Conditions for an energy difference from 2-RDM bounds: 7 electrons in 8 orbitals of the radical cation of cyclopentadienone with its C6–H10 bond stretched to 1.90 Å

C₅H₄O⁺, the radical cation of cyclopentadienone (SMILES O=C1C=CC=C1, with its heavy atoms numbered from the left), with its C6–H10 bond stretched from 1.08 to 1.90 Å. Bond lengths in Å: C3–C4, C5–C6 1.35; C4–C5 1.46; C2–C6 1.52. We keep 7 electrons in 8 atom-centred combinations of ROHF/6-31G orbitals of the doublet, and freeze the other 34. They are 1 = sp(C2→C6), 2 = sp(C6→C2), 3 = sp(C6→H10), 4 = s(H10), 5 = p(C3), 6 = p(C4), 7 = p(C5), 8 = p(C6).

H = Σ h_pq E_pq + ½ Σ (pq|rs)(E_pq E_rs − δ_qr E_ps), where E_pq = a_p†a_q + b_p†b_q, and a and b annihilate up and down electrons. Our bounds are for this finite model, defined by these rounded integrals, with h_pq = h_qp, (pq|rs) = (qp|rs) = (rs|pq) and all others zero. Repulsion integrals under 3 were replaced by their mean field. All energies are in millihartree.
h11 = −2628, h22 = −3056, h33 = −2932, h44 = −1946, h55 = −1924, h66 = −1938, h77 = −2199, h88 = −2840, h12 = −499, h13 = −43, h15 = −24, h16 = −2, h17 = 6, h18 = −7, h23 = −97, h24 = −8, h25 = −1, h26 = −6, h27 = 22, h28 = −1, h34 = −90, h35 = 2, h37 = −18, h38 = −5, h46 = 1, h47 = 2, h48 = 5, h56 = −149, h57 = −4, h58 = −19, h67 = −125, h68 = −9, h78 = −116
(11|11) = 818, (11|22) = 495, (11|33) = 342, (11|44) = 196, (11|55) = 296, (11|66) = 226, (11|77) = 243, (11|88) = 372, (22|22) = 788, (22|33) = 575, (22|44) = 256, (22|55) = 232, (22|66) = 224, (22|77) = 317, (22|88) = 606, (33|33) = 703, (33|44) = 340, (33|55) = 187, (33|66) = 192, (33|77) = 292, (33|88) = 566, (44|44) = 682, (44|55) = 128, (44|66) = 129, (44|77) = 177, (44|88) = 265, (55|55) = 611, (55|66) = 327, (55|77) = 214, (55|88) = 209, (66|66) = 619, (66|77) = 311, (66|88) = 214, (77|77) = 619, (77|88) = 327, (88|88) = 617
(12|12) = 14, (13|13) = 7, (18|18) = 3, (23|23) = 50, (28|28) = 64, (34|34) = 8, (38|38) = 65, (56|56) = 5, (67|67) = 4, (78|78) = 5
(11|12) = 21, (11|13) = −37, (11|14) = −7, (11|23) = 22, (11|24) = 6, (11|34) = −5, (11|38) = 3, (11|57) = 3, (11|58) = 3, (11|67) = 6, (11|68) = 3, (11|78) = −3, (22|12) = 21, (22|14) = −4, (22|23) = 25, (22|24) = 12, (22|27) = 3, (22|34) = −21, (22|68) = 3, (22|78) = −15, (33|12) = −5, (33|13) = 24, (33|23) = 16, (33|28) = 3, (33|34) = −12, (33|37) = −3, (33|78) = −15, (44|13) = 11, (44|23) = 3, (44|24) = −4, (44|34) = −9, (44|78) = −3, (55|13) = −14, (55|18) = 3, (55|24) = 3, (55|28) = 4, (55|34) = −3, (55|38) = 3, (55|56) = −11, (66|12) = 4, (66|13) = −6, (66|23) = −9, (66|24) = 4, (66|28) = 3, (66|34) = −3, (66|56) = −12, (66|67) = −10, (77|13) = 3, (77|14) = −3, (77|23) = −23, (77|24) = 6, (77|34) = −4, (77|67) = −10, (77|78) = −12, (88|12) = 3, (88|13) = 11, (88|14) = −3, (88|23) = 10, (88|24) = 8, (88|34) = −15, (88|78) = −11
(12|23) = 5, (13|23) = −4, (18|28) = 5, (18|38) = 5, (23|24) = −4, (23|78) = −4, (27|28) = −4, (27|38) = −4, (28|37) = −5, (28|38) = 30, (37|38) = −6

Let Δ be the energy of the lowest singlet with 6 electrons less that of the lowest doublet with 7, which is an ionization energy within these orbitals. The difference of two lower bounds only estimates Δ. A rigorous window takes each lower bound against the other state's upper bound, so its width is the sum of the two gaps. Which conditions narrow it? The variational 2-RDM (two-electron reduced density matrix) lower bound, or bootstrap, is a semidefinite program. Its unknowns are the one- and two-body moments (expectation values), and it minimizes ⟨H⟩ under conditions that the true state meets. The moments that it finds, the minimizer, need not be those of any state. They can be taken real, and averaged over spin rotations. For an open shell, averaging over rotations makes the program smaller but the bound weaker. We start with the sum rules ⟨N⟩ = 7, ⟨E_pq N⟩ = 7⟨E_pq⟩ and ⟨S²⟩ = ¾ for the doublet, or ⟨N⟩ = 6, ⟨E_pq N⟩ = 6⟨E_pq⟩ and ⟨S²⟩ = 0 for the singlet, and with ⟨O†O⟩ ≥ 0 for every O that removes two electrons (the P condition), adds two (Q) or moves one (G). At each step we try further conditions, going on to larger ones, up to a limit, if none gains much. We shortlist them by their results, and from that list keep for both states the cheapest that narrows the window at least nine tenths as much as the best. Where a cost differs between the states we give the larger.

For orbital 1, say, α1 = a1†a1, β1 = b1†b1, α1′ = 1 − α1, n1 = E11, q1 = n1 − 1, S1 is its spin, and s1 projects on single occupation. Numbers are computed in floating point unless they are called proved. Proved bounds are rounded outwards. Unproved energies and gains can be off by 1 in their last digit, as we round them so that they add up. Working uses the printed numbers, an expectation value given without working uses the unrounded moments, and a 0 may be a small number rounded.

The upper bounds come from trial states. Their main configurations are given as the number of electrons in each orbital, with their weights rounded down.
With 7 electrons, the lowest doublet eigenvector is at −12422.667, with 11111011 7.6%, 11111101 7.4%, 11110111 6.0%, 11111110 5.7%, 02111101 3.0%, 11201110 2.9%.
With 6 electrons, the lowest singlet eigenvector is at −11825.706, with 11110110 8.6%, 11200110 7.1%, 11111010 5.8%, 11110101 5.4%, 11201010 4.9%, 02110110 3.9%.
They put Δ at 596.961.

Step 1. P, Q and G leave gaps of 22.153 and 10.582. So the difference of the two lower bounds has an error of +11.571, and the window on Δ has width 32.735.

We look at the doublet. We show a few of the moments, rounded, in units of 10⁻³. We mostly pick ones that differ a lot from the trial state's, or that a test below depends on.
moment | meaning | trial state | minimizer
s5 | p(C3) singly occupied | 636 | 653
s6 | p(C4) singly occupied | 557 | 591
S1·S8 | spin correlation of sp(C2→C6) and p(C6) | −17 | −35
S6·S7 | spin correlation of p(C4) and p(C5) | −108 | −141
E32 | an electron from sp(C6→C2) to sp(C6→H10) | 65 | 70
E83² | a pair from sp(C6→H10) to p(C6) | −20 | −50
E65n6 | an electron from p(C3) to p(C4), times electrons in p(C4) | 261 | 251
Against the trial state, the minimizer changes the terms of H that move no electrons by −33.58. Among the others, it saves most on moving an electron from sp(C6→C2) to sp(C6→H10) (−2.55), then a pair from sp(C6→H10) to p(C6) (−2.00), then two electrons from sp(C6→C2) and sp(C6→H10) to p(C6) (−1.35).

To find the numbered tests, we scan thousands of simple inequalities at the minimizer, and pick a few that it breaks, favouring short ones with a large estimated gain.

Erdahl's T1 condition is ⟨O†O + OO†⟩ ≥ 0 for any sum O of products of three annihilators. The three-body terms cancel.
(1) This tests the amplitude for moving an electron from p(C3) to p(C4) with the T1 operators u = a5b5a6, v = a5a6b6 and w = a5a7b7, writing (u,v) for ⟨u†v + vu†⟩.
(u,u) = ⟨α5β5α6 + α5′β5′α6′⟩ = ⟨1 − α5 − β5 − α6 + α5β5 + α5α6 + β5α6⟩ = 1000 − 370 − 370 − 394 + 44 + 12 + 176 = 98
(v,v) = ⟨α5α6β6 + α5′α6′β6′⟩ = ⟨1 − α5 − α6 − β6 + α5α6 + α5β6 + α6β6⟩ = 1000 − 370 − 394 − 394 + 12 + 176 + 98 = 128
(w,w) = ⟨α5α7β7 + α5′α7′β7′⟩ = ⟨1 − α5 − α7 − β7 + α5α7 + α5β7 + α7β7⟩ = 1000 − 370 − 396 − 396 + 136 + 151 + 90 = 215
(u,v) = ⟨b6†b5 − b6†b5α5 − b6†b5α6⟩ = 332 − 86 − 126 = 120
(u,w) = ⟨−a7†b7†b5a6⟩ = −12
(v,w) = ⟨a7†b7†b6a6⟩ = 29
For O = 4u − 4v + w, (O,O) = 16(98) + 16(128) + 215 − 32(120) + 8(−12) − 8(29) = −337, which is impossible. The trial state gives 150.

(2) X = −q5 − q6, or 2 less the electrons in p(C3) and p(C4), takes integer values, so X² ≥ X.
⟨X⟩ = ⟨−q5 − q6⟩ = −(−260) − (−213) = 473
⟨X²⟩ = ⟨2 − s5 − s6 + 2 q5q6⟩ = 2000 − 653 − 591 + 2(−151) = 454
⟨½X(X − 1)⟩ = ½(454) − ½(473) = −9.5, which is impossible. The trial state gives 10.7.

We look at the singlet. The unit is now 10⁻⁴.
moment | meaning | trial state | minimizer
s1 | sp(C2→C6) singly occupied | 5714 | 5831
S3·S8 | spin correlation of sp(C6→H10) and p(C6) | 150 | 320
S4·S8 | spin correlation of s(H10) and p(C6) | −153 | −306
E32 | an electron from sp(C6→C2) to sp(C6→H10) | 441 | 525
E21n2 | an electron from sp(C2→C6) to sp(C6→C2), times electrons in sp(C6→C2) | 5171 | 5136
Against the trial state, the minimizer changes the terms of H that move no electrons by −14.38. Among the others, it saves most on moving an electron from sp(C6→C2) to sp(C6→H10) (−2.51), then an electron from p(C5) to p(C6) (−1.96), then two electrons from sp(C6→C2) and sp(C6→H10) to p(C6) (−1.53).

(3) This tests the amplitude for moving an electron from sp(C2→C6) to sp(C6→C2) with the T1 operators u = a1b1a2, v = a1a2b2 and w = a2a8b8.
(u,u) = ⟨α1β1α2 + α1′β1′α2′⟩ = ⟨1 − α1 − β1 − α2 + α1β1 + α1α2 + β1α2⟩ = 48
(v,v) = ⟨α1α2β2 + α1′α2′β2′⟩ = ⟨1 − α1 − α2 − β2 + α1α2 + α1β2 + α2β2⟩ = 70
(w,w) = ⟨α2α8β8 + α2′α8′β8′⟩ = ⟨1 − α2 − α8 − β8 + α2α8 + α2β8 + α8β8⟩ = 3097
(u,v) = ⟨b2†b1 − b2†b1α1 − b2†b1α2⟩ = 48
(u,w) = ⟨a8†b8†b1a1⟩ = −129
(v,w) = ⟨−a8†b8†b2a1⟩ = 179
For O = 12u − 10v + w, (O,O) = 144(48) + 100(70) + 3097 − 240(48) + 24(−129) − 20(179) = −1187, which is impossible. The trial state gives 2348.

T2 is like T1, but for products of a creator followed by two annihilators. T2′ extends T2 by letting each of its two squares add its own single annihilators, on any of the same orbitals, to O. Braces limit O to some orbitals. Three sets in braces give the orbitals for each of O's three factors. We can ask that a few orbitals have a positive reduced density matrix, with only the electron numbers and spins that the other orbitals can complete. Its higher moments are new unknowns, shared with any other condition on those orbitals.
A condition's cost is its number of Lagrange multipliers: one for an equation or inequality, and r(r + 1)/2 for each spin block with r rows, which makes 6304 for P, Q and G. Its gain is the rise in the bound when we add it and solve again.
To search for good orbitals for a type of condition, we estimate the gains of many choices for one state, solve with up to three of the most promising, and list the best for that state. Other candidates may just take the orbitals of a numbered test. In all we solve with 14 conditions, and list 10.
condition | cost | doublet's gain | singlet's gain | error | width
(3) with any coefficients | 6 | 0.010 | 0.041 | +11.602 | 32.684
density matrix of {5,6} | 15 | 0.798 | 0.000 | +10.773 | 31.937
(2) for every choice of orbitals | 28 | 0.474 | 0.000 | +11.097 | 32.261
T1 on {5,6,7} | 37 | 2.234 | 0.000 | +9.337 | 30.501
T2 on {1,2} | 39 | 0.000 | 0.000 | +11.571 | 32.735
density matrix of {5,6,7} | 105 | 3.892 | 0.083 | +7.762 | 28.760
density matrix of {1,2,8} | 105 | 0.297 | 0.341 | +11.615 | 32.097
T1 on {6,7}{5,6,8}{5,7,8} | 181 | 3.572 | 0.078 | +8.077 | 29.085
T1 on {5,6,7,8} | 220 | 3.714 | 0.154 | +8.011 | 28.867
T2′ on {4,7,8}†{3}{4,7,8} | 396 | 0.341 | 0.019 | +11.249 | 32.375
We keep the density matrix of {5,6,7}, and the gaps become 18.261 and 10.499.

Step 2. The doublet has the larger gap. The unit is now 10⁻³.
moment | meaning | trial state | minimizer
q3q8 | excess electrons in sp(C6→H10) times excess electrons in p(C6) | −93 | −113
S1·S8 | spin correlation of sp(C2→C6) and p(C6) | −17 | −33
S3·S8 | spin correlation of sp(C6→H10) and p(C6) | 48 | 66
S5·S7 | spin correlation of p(C3) and p(C5) | −13 | −29
E32 | an electron from sp(C6→C2) to sp(C6→H10) | 65 | 71

The negative eigenvalues of the whole T1 matrix, over spin orbitals, add up to −500 in those units, with most weight on products of the orbitals 348 (7%), 128 (4%), 567 (4%) and 345 (3%). Those of T2 add up to −2304, led by 8†34 (2%), 3†38 (1%), 3†34 (1%) and 8†78 (1%).

(4) This tests the spins and occupations of sp(C6→H10), s(H10) and p(C6) with the T1 operators u = a3a4b8, v = b3a4a8 and w = a3b4a8.
(u,u) = ⟨α3α4β8 + α3′α4′β8′⟩ = ⟨1 − α3 − α4 − β8 + α3α4 + α3β8 + α4β8⟩ = 1
(v,v) = ⟨β3α4α8 + β3′α4′α8′⟩ = ⟨1 − β3 − α4 − α8 + β3α4 + β3α8 + α4α8⟩ = 302
(w,w) = ⟨α3β4α8 + α3′β4′α8′⟩ = ⟨1 − α3 − β4 − α8 + α3β4 + α3α8 + β4α8⟩ = 381
(u,v) = ⟨−a3†b8†b3a8⟩ = 44
(u,w) = ⟨−a4†b8†b4a8⟩ = −35
(v,w) = ⟨−a3†b4†b3a4⟩ = −336
For O = 5u − 3v − 2w, (O,O) = 25(1) + 9(302) + 4(381) − 30(44) − 20(−35) + 12(−336) = −385, which is impossible. The trial state gives 285.

Doublet or quartet limits O to that spin.
We solve with 24 conditions, and list 11. From a long list like this one we also drop some at random, but never the best of all for that state.
condition | cost | doublet's gain | singlet's gain | error | width
T1 on {3}{4}{8} | 4 | 0.244 | 0.000 | +7.518 | 28.516
T1 on {1,2}{1,3,4}{2,3,4} | 181 | 0.251 | 0.360 | +7.871 | 28.149
T1 on {3,4,8}{3,4,8}{2,3,4,7} | 379 | 1.501 | 0.567 | +6.828 | 26.692
T2 on {3,4,8} | 423 | 0.425 | 0.000 | +7.337 | 28.335
T2′ on {3,4,8}†{3,4}{3,8} | 423 | 0.378 | 0.000 | +7.384 | 28.382
T2 on {3,4,8}†{3,4}{1,3,4,8} | 786 | 0.798 | 0.023 | +6.987 | 27.939
T1 on {1,2,3,4,8} | 875 | 2.545 | 1.936 | +7.153 | 24.279
density matrix of {1,3,4,8} | 944 | 2.307 | 1.738 | +7.193 | 24.715
T1 on {2,3,8}{1,4,7,8}{2,3,4,7,8} | 1843 | 3.563 | 2.087 | +6.286 | 23.110
quartet T2 on {2,3,4,5,6,7,8}†{3,6,7,8}{5,6,7,8} | 2485 | 1.253 | 0.486 | +6.995 | 27.021
T1 on {1,2,3,4,7,8} | 2695 | 4.353 | 2.879 | +6.288 | 21.528
We keep T1 on {1,2,3,4,7,8}, and the gaps become 13.908 and 7.620.

Step 3. The doublet has the larger gap.
moment | meaning | trial state | minimizer
S3·S8 | spin correlation of sp(C6→H10) and p(C6) | 48 | 62
S4·S5 | spin correlation of s(H10) and p(C3) | −13 | −1
S4·S8 | spin correlation of s(H10) and p(C6) | −57 | −73
E32 | an electron from sp(C6→C2) to sp(C6→H10) | 65 | 72
E51 | an electron from sp(C2→C6) to p(C3) | 47 | 83

We solve with 14 conditions, and list 8.
condition | cost | doublet's gain | singlet's gain | error | width
density matrix of {5,6,7,8} | 944 | 2.484 | 0.562 | +4.366 | 18.482
density matrix of {2,3,4,8} | 944 | 0.532 | 0.826 | +6.582 | 20.170
density matrices of {3,6,7,8} and {5,6,7,8} | 1888 | 3.989 | 1.135 | +3.434 | 16.404
T2 on {5,6,7,8} | 2380 | 1.289 | 0.013 | +5.012 | 20.226
T2′ on {5,6,7,8}†{5,7,8}{5,6,7,8} | 2646 | 1.944 | 0.177 | +4.521 | 19.407
T1 on {3,4,5,6,7,8} | 2695 | 1.907 | 0.414 | +4.795 | 19.207
T2 on {2,3,4,5,6,7,8}†{5,7,8}{5,6,7,8} | 6468 | 1.631 | 0.168 | +4.825 | 19.729
T1 on {1,2,3,5,6,7,8} | 6958 | 3.147 | 1.184 | +4.325 | 17.197
We keep the density matrices of {3,6,7,8} and {5,6,7,8}, and the gaps become 9.919 and 6.485.

In one more step we find no promising test that differs much from the earlier ones. We solve with 10 conditions, but the one that we would keep narrows the window by only 13%. We stop without it.

For comparison, P, Q and G would leave 9.046 and 4.996 with all of T1 at a cost of 15792, or 1.550 and 0.356 with all of T2′ at a cost of 164856.

For the member of the multiplet with Sz = S, which S₊ annihilates, instead of the average over rotations, P, Q and G alone would cost 18200 and leave an energy gap of 12.667 for the doublet.

For the conditions that we kept, the Lagrange multipliers write H as a constant plus terms with nonnegative expectation values (a sum-of-squares certificate, too long to print). Rounding them and the trial states, checking in exact arithmetic and rounding the result outwards proves −12432.587 ≤ E(doublet) ≤ −12422.666 and −11832.192 ≤ E(singlet) ≤ −11825.705.
So 590.474 ≤ Δ ≤ 606.882.